How much frustration a ferromagnet on a five-coordinated tetragonal net survives, J = (−1, J₂, −1)

Spins 1/2 sit on an infinite five-coordinated tetragonal net. Its 3D cell has four sites (A1 to A4), and A3(1,0,0) is A3 shifted by (1,0,0) cells. Each cell's ten bonds form three symmetry classes:
class 1, J₁ = −1: A1–A2, A1–A4, A2–A3, A3–A4 (making squares)
class 2, J₂ > 0: A1–A3(1,0,0), A2–A4(0,1,0) (making dimers)
class 3, J₃ = −1: A1–A2(0,0,−1), A1–A4(−1,0,−1), A2–A3(0,1,1), A3–A4(−1,−1,−1) (making squares)
H = Σ J Sᵢ·Sⱼ counts each bond once, with ħ = 1. Bound J₂*, the largest J₂ at which the fully polarized state is a ground state.

Bounds are rounded outwards (lower ones down, upper ones up), and a tiny safety margin can shift even round values. Gaps and percentages come from the printed bounds.

Let p₁, p₂, p₃ average the singlet projector Π = 1/4 − S·S by class. A cell's energy exceeds the polarized state's by 4p₁ − 2J₂p₂ + 4p₃. Three spins obey aΠ₁₂ + bΠ₂₃ ≥ Π₁₃/(1/a + 1/b) for a, b > 0, like conductances in series. The path A1–A4–A3(1,1,1)–A2(1,0,0)–A3(1,0,0) spans a class-2 bond. Sharing each ferromagnetic coupling among that path's symmetry copies gives 1 to each of its two class-1 bonds and 1 to each of its two class-3 bonds. So J₂* ≥ 1/(2 × 1 + 2 × 1) = 1/4.

To test magnons of long wavelength, tilt the spins by small angles proportional to u = 0, −2, 2, 4 on A1, A2, A3, A4, growing by 10, 0 and −5 per cell along the axes. A bond's Π is then proportional to (Δu)², and by class Σ(Δu)² is 2 × 2² + 2 × 4² = 40, 6² + 12² = 180 and 2 × 1² + 2 × 3² = 20. So J₂* ≤ (40 + 20)/180 = 1/3 < 0.334.

A search for compact bound states of two, three or four magnons found none that beats one magnon.

Spread the coefficients of 4p₁ − 2J₂p₂ + 4p₃ over a cluster to make an operator W, perhaps with added terms whose weights cancel over equivalent places. If W ≥ 0, then summing its symmetry copies shows that no state lies below the polarized one, so J₂* ≥ J₂. Here are six of 50 clusters tried with tuned weights, each the best trade-off of bound and simplicity in its size range, except V, picked as a weaker contrast:
I, a class-2 bond with two of its eight neighbours and two further sites: A1, A3(1,0,0), A4, A2(1,0,0), A1(1,0,1), A3(1,1,1)
II, a class-3 square with four of its twelve neighbours: A1, A2(0,0,−1), A3(0,1,0), A4(−1,0,−1), A2, A3(0,0,−1), A4(0,1,0), A1(−1,0,−1)
III, a class-3 square with six of its twelve neighbours: A1, A2(0,0,−1), A3(0,1,0), A4(−1,0,−1), A1(−1,0,−1), A3(0,0,−1), A4(0,1,0), A2, A3(−1,0,−1), A2(0,1,0)
IV, a class-3 square with four of its twelve neighbours and four further sites: A1, A2(0,0,−1), A3(0,1,0), A4(−1,0,−1), A2, A3(0,0,−1), A4(0,1,0), A1(−1,0,−1), A3(0,1,1), A1(1,1,1), A2(−1,0,−2), A4(−1,−1,−2)
V, a class-2 bond with six of its eight neighbours and four further sites: A1, A3(1,0,0), A4, A2(1,0,0), A2(0,0,−1), A4(0,−1,−1), A2, A4(1,0,0), A3, A1(1,0,0), A1(1,0,1), A3(1,1,1)
VI, A1 with its five neighbours and eight further sites: A1, A2, A4, A4(−1,0,−1), A2(0,0,−1), A3(1,0,0), A3, A3(0,1,0), A4(0,1,0), A2(1,0,0), A3(1,1,1), A1(1,0,1), A3(0,0,−1), A1(−1,0,−1)
The table has the best J₂ at which a search by Newton's method certified each, to 0.001, with the number of free weights in brackets.
cluster | sites | equal weights | tuned weights | added pair terms | added four-site terms | gap relative to 0.334 | seconds
I | 6 | 0.249 | 0.249 (1) | 0.324 (2) | 0.324 (3) | 3.0% | 0.1
II | 8 | 0.324 | none free | none free | none free | 3.0% | 0.1
III | 10 | 0.247 | 0.324 (9) | 0.324 (29) | not run | 3.0% | 0.4
IV | 12 | 0.240 | 0.325 (1) | none free | not run | 2.7% | 0.9
V | 12 | 0.111 | 0.249 (5) | 0.324 (12) | not run | 3.0% | 4
VI | 14 | 0.247 | 0.324 (16) | 0.329 (50) | not run | 1.5% | 37

At J₂ = 0.32, number the sites of II from 1 to 8 and share out these weights evenly:
Π, class 1, total 4: 4 over 1–5, 2–6, 3–7, 4–8
Π, class 2, total −0.64: −0.64 over 5–7, 6–8
Π, class 3, total 4: 4 over 1–2, 1–4, 2–3, 3–4
Interval Cholesky factorization proves W ≥ 0.0081 outside the polarized multiplet, where it vanishes, so J₂* ≥ 0.32. The table's 0.324 comes from a separate certificate at that J₂, with equal weights.

The best lower bound is the table's entry for VI with added pair terms, whose certificate isn't printed. So 0.329 ≤ J₂* ≤ 0.334. Cluster VI closes 94% of the distance from 0.25 to 0.334. No state tried beats the single magnon's 0.334, but the bounds leave room for one.